Casimir inequalities for a spin-(1, 1, 1, ½) Heisenberg strip with four sites and one heptagon per cell

Each cell n ∈ ℤ has spins aₙ, bₙ, cₙ and dₙ of lengths 1, 1, 1 and ½ (ħ = 1), and

H = Σₙ [aₙ·bₙ + bₙ·cₙ + aₙ·dₙ + dₙ·cₙ₊₁ + 2 cₙ·aₙ₊₁].

Bound the ground-state energy per cell, e, in exact rationals by adding angular momenta.

Bounds and percentage ranges are rounded outwards (lower ends down, upper ends up), but a fraction's decimal after ≈ is rounded to the nearest. The gap and percentages come from the printed bounds.

Averaged over n, let x = ⟨aₙ·bₙ + bₙ·cₙ⟩/2, y = ⟨aₙ·dₙ + dₙ·cₙ₊₁⟩/2 and z = ⟨cₙ·aₙ₊₁⟩, so that e = 2x + 2y + 2z. A block here is two groups of spins, with one coupling inside each and one between them. The pairs in a group of total length A add up to [A(A + 1) − Σs(s + 1)]/2, and groups of lengths A ≥ B have a scalar product in [−B(A + 1), AB]. A block's lowest level, averaged over its images under the lattice's symmetries, is a linear inequality on the means, and a linear program combines these.

Single bonds give x ≥ −2, y ≥ −1 and z ≥ −2, so e ≥ −4 − 2 − 4 = −10.

Blocks of three spins:
- c₁·(b₁ + a₂) ≥ −1×(2 + 1), so x + z ≥ −3 (the last optimum had −4).
- d₁·(a₁ + c₂) ≥ −½×(2 + 1), so y ≥ −3/4 (was −1).
Then e = 2(x + z) + 2y ≥ −6 − 3/2 = −15/2 = −7.5. An optimal point is x = −5/4, y = −3/4, z = −7/4.

Blocks of four spins:
- a₂·(c₁ + b₂ + d₂) ≥ −1×(5/2 + 1), so x + y + z ≥ −7/2 (was −15/4).
Then e = 2(x + y + z) ≥ −7. An optimal point is x = −1, y = −3/4, z = −7/4. Such blocks of five or six gain nothing in x, y and z alone.

Bring in the uncoupled p = ⟨cₙ·dₙ + dₙ·aₙ₊₁⟩/2, q = ⟨bₙ·dₙ + dₙ·bₙ₊₁⟩/2, r = ⟨bₙ·aₙ₊₁ + cₙ·bₙ₊₁⟩/2 and t = ⟨cₙ·dₙ₊₁ + dₙ·aₙ₊₂⟩/2, which must cancel in the end:
- With c₁ + b₂ + d₂ of length ½, 3/2 or 5/2, 5 a₂·(c₁ + b₂ + d₂) + 2 (c₁·b₂ + c₁·d₂ + b₂·d₂) is at least −5 − 4 = −9, −25/2 − 1 = −27/2 or −35/2 + 4 = −27/2, so 5x + 5y + 5z + 2q + 2r + 2t ≥ −27/2.
- With b₁ + c₁ + a₂ of length 0, 1, 2 or 3, −4 d₁·(b₁ + c₁ + a₂) + b₁·c₁ + b₁·a₂ + c₁·a₂ is at least 0 − 3 = −3, −2 − 2 = −4, −4 + 0 = −4 or −6 + 3 = −3, so x + z − 8p − 4q + r ≥ −4.
- With d₁ + a₂ of length ½ or 3/2, −3 b₁·(d₁ + a₂) + 2 d₁·a₂ is at least −3/2 − 2 = −7/2 or −9/2 + 1 = −7/2, so 2p − 3q − 3r ≥ −7/2.
- With b₂ + d₂ of length ½ or 3/2, −3 c₁·(b₂ + d₂) + 2 b₂·d₂ is at least −3/2 − 2 = −7/2 or −9/2 + 1 = −7/2, so 2q − 3r − 3t ≥ −7/2.
- c₁·d₂ ≤ ½×1, so t ≤ 1/2.
Then e = (7/18)(5x + 5y + 5z + 2q + 2r + 2t) + (1/18)(x + z − 8p − 4q + r) + (1/18)y + (2/9)(2p − 3q − 3r) + (1/18)(2q − 3r − 3t) − (11/18)t ≥ −21/4 − 2/9 − 1/24 − 7/9 − 7/36 − 11/36 = −163/24 ≈ −6.7917. An optimal point is x = −35/32, y = −3/4, z = −149/96, p = 7/64, q = 11/32, r = 43/48, t = 1/2.

All two-group blocks of up to six among seven consecutive spins (ordered a₁, b₁, c₁, d₁, a₂, …), with 15 unknowns, give e ≥ −6.7698 from 10 inequalities, a separate certificate that is not printed. The uncoupled p, q, r and t were picked with hindsight, by trying subsets of the means in this program's certificate.

From above, take products of blocks in which two groups at full length are coupled to their least total spin. The projection theorem gives the moments, and a bond between blocks has their product. Periods of 1 and 2 cells were searched.
- Single spins, repeated every two cells: point a₁, c₁, d₁, b₂, d₂ up and b₁, a₂, c₂ down. Then x = −1, y = (2×1/2 − 2×1/2)/4 = 0 and z = −1, so e ≤ −4.
- Pairs: nothing lower was found.
- Up to five spins, repeated every two cells: couple b₁ + a₂ (spin 2) with c₁ + d₂ (spin 3/2) to total spin ½, pointing down, so that, for example, ⟨b₁·c₁⟩ = −3/2, ⟨b₁·d₂⟩ = −3/4, ⟨bᶻ₁⟩ = −1/2, ⟨cᶻ₁⟩ = 1/3 and ⟨dᶻ₂⟩ = 1/6; likewise b₂ + a₃ with c₂ + d₃, pointing up. Then x = (−2×1/4 − 2×3/2)/4 = −7/8, y = (−2×3/4 + 2×1/18)/4 = −25/72 and z = −3/2, so e ≤ −49/9 ≈ −5.4444.

Numerically, locally translation-invariant density matrices on 8 spins certify e ≥ −6.524 (1 s for the best cluster tried), and a matrix-product state of bond dimension 32 certifies e ≤ −6.301 (2 s). The gap between the rational bounds −6.7698 (from all two-group blocks) and −49/9 is 1.33, about 21% of |e| ≈ 6.301. By the numerical bounds, the rational lower bound's own error is 18 to 36% of that gap.

The matrix-product state has x = −1.155, y = −0.501, z = −1.494, p = −0.029, q = 0.232, r = 0.739 and t = 0.364 (uncertified). Its excess over −163/24, which includes its own error, is the sum of each inequality's slack times its multiplier:

inequality | slack | multiplier | product
5x + 5y + 5z + 2q + 2r + 2t ≥ −27/2 | 0.420 | 7/18 | 0.163
x + z − 8p − 4q + r ≥ −4 | 1.394 | 1/18 | 0.077
y ≥ −3/4 | 0.249 | 1/18 | 0.014
2p − 3q − 3r ≥ −7/2 | 0.529 | 2/9 | 0.118
2q − 3r − 3t ≥ −7/2 | 0.655 | 1/18 | 0.036
t ≤ 1/2 | 0.136 | 11/18 | 0.083

These products, from the rounded means, add up to 0.491.

With coupling J on the z bonds, e = 2x + 2y + Jz. Keep to coupled pairs. Other blocks then matter too:
- b₁·(a₁ + c₁) ≥ −1×(2 + 1), so x ≥ −3/2.

J | optimal x, y, z | e ≥
0 to 2 | −3/2, −3/4, −5/4 | −9/2 − (5/4)J
2 to 4 | −1, −1/2, −2 | −3 − 2J